Density-matrix conditions for a seven-site cluster with 11 bonds in the extended Hubbard model

The seven sites have one orbital each, and the 11 bonds are 1–2–…–7, 1–7, 2–6, 3–5, 3–7 and 4–6. The Hamiltonian is H = −t Σ hᵢⱼ + U Σ nᵢ↑nᵢ↓ + V Σ (nᵢ − 1)(nⱼ − 1), where hᵢⱼ = Σσ (c†ᵢσ cⱼσ + h.c.) hops along a bond. Here t = −1, U = 6 and V = 2 on the bonds, so energies are in units of |t|.

We bound E₀, the lowest energy of this finite lattice model with seven electrons and any spin, by minimizing ⟨H⟩ under conditions that every two-electron density matrix obeys. The dual solutions are verified in interval arithmetic.

Bounds are rounded outwards (lower ones down, upper ones up, after a tiny safety margin that can shift even round values). Gaps, gains and their percentages come from the printed numbers.

The one-electron levels are −2.872, −1, −0.670, 0 (twice), 1.273 and 3.269, so seven free electrons leave an open shell, with one in the two orbitals at 0. The best determinant found gives E₀ ≤ −3.757 and a Lanczos vector of spin 1/2 over 1225 determinants gives E₀ ≤ −4.214, a correlation energy of 0.457.

Averaged over spin rotations and the eight permutations of the sites that preserve H, the one- and two-electron density matrices have 191 distinct entries, which fix ⟨H⟩ and are tied by ⟨Σnᵢ⟩ = 7 and ⟨c†c(Σnᵢ − 7)⟩ = 0. Condition D asks for ⟨A†A⟩ ≥ 0 for every combination A of products cc, which gives blocks of 28 singlet and 21 triplet pairs. Alone, it lets all 21 electron pairs take the ground state of two electrons with the one-body terms divided by 6, after the products of charges are expanded. That energy is at least −2.7751 for a singlet and −2.7569 for a triplet, so E₀ ≥ 22 + 21×(−2.7751) = −36.2771. This puts 3.79 electrons in one orbital.

Q does the same for c†c†, and G for c†c less a constant, with 49 charge and 49 spin operators. T1 and T2 ask for ⟨A†A + AA†⟩ ≥ 0 with A made of ccc or of c†cc, in which three-electron terms cancel; T2 has 343 spin-½ and 147 spin-3/2 operators. Symmetry splits the blocks further.

conditions | largest block | seconds | E₀ ≥ | gap/correlation energy
DQ | 13 | 0.07 | −22.001 | 3892%
DG | 19 | 0.1 | −4.879 | 146%
DQG | 19 | 0.2 | −4.819 | 132%
DQG + T1 | 32 | 0.3 | −4.652 | 96%
DQG + T2 terms within a bond | 25 | 0.2 | −4.819 | 132%
DQG + T2 terms on any two sites | 49 | 0.3 | −4.791 | 126%
DQG + T1 + T2 | 100 | 1.2 | −4.516 | 66%
DQG at Sᶻ = ½, without the spin average | 37 | 0.5 | −4.720 | 111%

The optima found violate the missing conditions by these lowest eigenvalues, for A with a unit vector of coefficients over distinct products of spin orbitals.

optimum | Q (singlet, triplet) | G (charge, spin) | T1 (spin ½, 3/2) | T2 (spin ½, 3/2)
D | −2.5, −2.5 | −8.6, −9.5 | −2.5, −2.5 | −9.5, −9.5
DQ | imposed | −1.8, −0.82 | −0.50, −0.50 | −1.8, −1.1
DG | −0.10, −0.018 | imposed | −0.14, −0.034 | −0.15, −0.060
DQG | imposed | imposed | −0.058, −0.042 | −0.080, −0.059
DQG + T1 | imposed | imposed | imposed | −0.046, −0.030

A most violated T2 operator at the DQG optimum has 1%, 56% and 43% of its weight on one, two and three sites. Of the 0.303 that T1 and T2 gain together, T1 alone brings 55% and T2 within bonds 0%. Taking one block out of DQG lowers its unrounded bound by 15.820 for G's charge block, 0.304 for G's spin block, 0.047 for Q's singlets, 0.029 for D's singlets, 0.009 for Q's triplets and 0.008 for D's triplets. Some of the uncertified optimal moments compare with the symmetry-averaged trial state's as follows.

moment | DQ | DQG | all five | trial state
⟨n₁⟩ | 1.000 | 0.976 | 0.995 | 0.981
⟨n₂⟩ | 1.000 | 1.015 | 0.991 | 0.984
⟨n₃⟩ | 1.000 | 0.946 | 0.970 | 0.972
⟨n₄⟩ | 1.000 | 1.051 | 1.041 | 1.053
⟨n₁↑n₁↓⟩ | 0.000 | 0.075 | 0.087 | 0.052
⟨n₂↑n₂↓⟩ | 0.000 | 0.097 | 0.093 | 0.073
⟨n₃↑n₃↓⟩ | 0.000 | 0.078 | 0.102 | 0.061
⟨n₄↑n₄↓⟩ | 0.000 | 0.117 | 0.118 | 0.126
⟨h₁₂⟩ | 0.000 | −0.810 | −0.798 | −0.706
⟨h₂₃⟩ | 0.000 | −0.538 | −0.536 | −0.620
⟨h₃₄⟩ | 0.000 | −0.552 | −0.546 | −0.331
⟨h₄₅⟩ | 0.000 | −0.919 | −0.870 | −1.378
⟨S₁·S₂⟩ | 0.000 | −0.290 | −0.320 | −0.345
⟨S₂·S₃⟩ | 0.000 | −0.172 | −0.210 | −0.309
⟨S₃·S₄⟩ | 0.000 | −0.130 | −0.139 | 0.002
⟨S₄·S₅⟩ | 0.000 | −0.277 | −0.240 | −0.555
natural occupation 3 | 1.000 | 1.346 | 1.327 | 1.025
natural occupation 4 | 1.000 | 1.037 | 1.000 | 1.000
natural occupation 5 | 1.000 | 0.841 | 0.904 | 1.000

As the electron number N varies, the first three rungs give these lower bounds.

N | best determinant | trial spin | E₀ ≤ | DQ | DG | DQG | last gap/correlation energy
3 | −0.687 | 1/2 | −0.951 | −2.387 | −1.082 | −1.066 | 44%
4 | −4.019 | 1 | −4.258 | −8.494 | −4.708 | −4.691 | 181%
5 | −5.540 | 3/2 | −5.917 | −14.115 | −6.598 | −6.594 | 180%
6 | −4.992 | 0 | −5.559 | −18.902 | −6.654 | −6.645 | 192%
7 | −3.757 | 1/2 | −4.214 | −22.001 | −4.879 | −4.819 | 132%
8 | 0.575 | 0 | −0.192 | −12.897 | −1.245 | −1.066 | 114%
9 | 5.805 | 1/2 | 5.309 | −1.749 | 4.278 | 4.661 | 131%